A moment hierarchy for spins 2 on a rhombic dodecahedron

All 14 sites have spin s = 2. H = Σ J Sᵢ·Sⱼ over 24 bonds:
J = 1 on the path 1–2–…–13, 1–4, 1–6, 2–7, 2–13, 3–12, 4–11, 5–10, 6–9, 8–13, 8–14, 10–14, 12–14
It has 6.1×10⁹ states and 48 site symmetries. Enclose its ground-state energy E₀.

Bounds are rounded outwards (lower ones down, upper ones up). Gaps and percentages come from the printed bounds.

Luttinger–Tisza. As a matrix, J + diag(μ) ⪰ 0 for μ = 3 on {1,3,5,7,9,11,13,14} and 4 on {2,4,6,8,10,12}. Then H + ½Σ μSᵢ² is a sum of squares, and E₀ ≥ −½Σ μ s(s+1) = −½(8×3×6 + 6×4×6) ≥ −144.00. With s² instead, unentangled states have ⟨H⟩ ≥ −96.00.

Or split H into solvable pieces and their symmetry images, and add up the minima. S(A) sums the spins on the sites A:
  S₂·S(1,3,7,13) ≥ −2×(8 + 1) = −18 [6 images]
So E₀ ≥ −6×18 = −108. Luttinger–Tisza's optimum would make S₂·S(1,3,7,13) ≈ −24.0, below its minimum.

From above, couple spins of sizes a and b to c (a ⊗ b → c), step by step. In a coupled state Sᵢ acts as gᵢS(A) (projection theorem), with g = 1 at first. Joining A to B adds the energy K times the product S(A)·S(B), where K = Σ J gᵢgⱼ over the bonds between them:
  Align S(1,3,5,11) to 8: g = 1/4.
  Align S(2,6,10,12) to 8: g = 1/4.
  Align S(7,9,13,14) to 8: g = 1/4.
  S(7,9,13,14) with S₈, 8 ⊗ 2 → 6: product (42 − 72 − 6)/2 = −18, K = 4×1×(1/4) = 1, energy −18; g scales by (72 − 18)/42 = 9/7 and −2/7.
  S(1,3,5,11) with S₄, 8 ⊗ 2 → 6: product (42 − 72 − 6)/2 = −18, K = 4×1×(1/4) = 1, energy −18; g scales by (72 − 18)/42 = 9/7 and −2/7.
  S(1,3,4,5,11) with S(7,8,9,13,14), 6 ⊗ 6 → 12: product (156 − 42 − 42)/2 = 36, K = 0, energy 0; g scales by 1/2 and 1/2.
  S(1,3,4,5,7,8,9,11,13,14) with S(2,6,10,12), 12 ⊗ 8 → 4: product (20 − 156 − 72)/2 = −104, K = 16×1×(9/56)×(1/4) = 9/14, energy −468/7.
So E₀ ≤ −2×18 − 468/7 = −720/7, with S = 4.

Matrix-product states of spin 4 keeping 10, 30, 100 and 300 multiplets (20 s) certify E₀ ≤ −104.72, −105.73, −105.886 and −105.894. From below, minimize ⟨H⟩ over moments that obey ⟨O†O⟩ ≥ 0 for O in a growing span of operators, and two commutator conditions that any ground state meets. Quadratics are Sᵢ·Sⱼ, Sᵢ×Sⱼ and the symmetric traceless tensors SᵢᵃSⱼᵇ (also with i = j). Gaps are relative to the best trial energy, −105.894:
  the identity and the 14 spins, which is Luttinger–Tisza with the best μ (7 moments, <0.1 s): E₀ ≥ −144.00, gap 36%
  + quadratics on the 24 bonds (48 moments, <0.1 s): E₀ ≥ −107.51, gap 1.5%
  + quadratics on 60 pairs within distance 2 (129 moments, 0.2 s): E₀ ≥ −106.26, gap 0.35%
  + quadratics on all 91 pairs (145 moments, 0.2 s): E₀ ≥ −106.03, gap 0.13%
  + ⟨[H, Sᵢ·Sⱼ×Sₖ]⟩ = 0 (145 moments, 0.2 s): no gain at this precision
  + ⟨[O†, [H, O]]⟩ ≥ 0 (145 moments, 0.7 s): E₀ ≥ −106.01, gap 0.11%
  + Sᵢ(Sⱼ·Sₖ) and Sᵢ·Sⱼ×Sₖ on connected sites (700 moments, 2 s): E₀ ≥ −105.906, gap 0.011%
So −7.5648 ≤ E₀/14 ≤ −7.5638. Entanglement gains at least −96 + 105.894 = 9.894, and the enclosure's width, 0.012, is 0.12% of that.

The quadratics gain 37.97 in reaching −106.03. That bound falls to −108.98 (8% of the gain lost) without Sᵢ·Sⱼ, falls to −128.96 (60% of the gain lost) without Sᵢ×Sⱼ and barely changes without the tensors.

Uncertified mean ⟨Sᵢ·Sⱼ⟩ in the last relaxation (trial state in brackets):
  distance 1: −4.41 (−4.41) on 24 pairs like 1–2
  distance 2: 3.89 (3.89) on 12 pairs like 1–3, 3.79 (3.79) on 12 pairs like 1–9, 3.79 (3.79) on 12 pairs like 2–4
  distance 3: −3.72 (−3.72) on 24 pairs like 1–8
  distance 4: 3.68 (3.68) on 4 pairs like 1–14, 3.58 (3.58) on 3 pairs like 2–10
The pieces' gap of 2.0% arises as the trial state's unrounded correlations give S₂·S(1,3,7,13) ≈ −17.65 against −18.

With ⟨H⟩ at most the trial energy, quadratics and commutators certify that in any ground state ⟨Sᵢ·Sⱼ⟩, averaged over the 12 pairs like 1–3, is in [3.86, 3.91], out of [−6, 4]. Likewise 19.7 ≤ S(S+1) ≤ 20.6, so the total spin is 4. As no loop is frustrated, Lieb–Mattis agrees.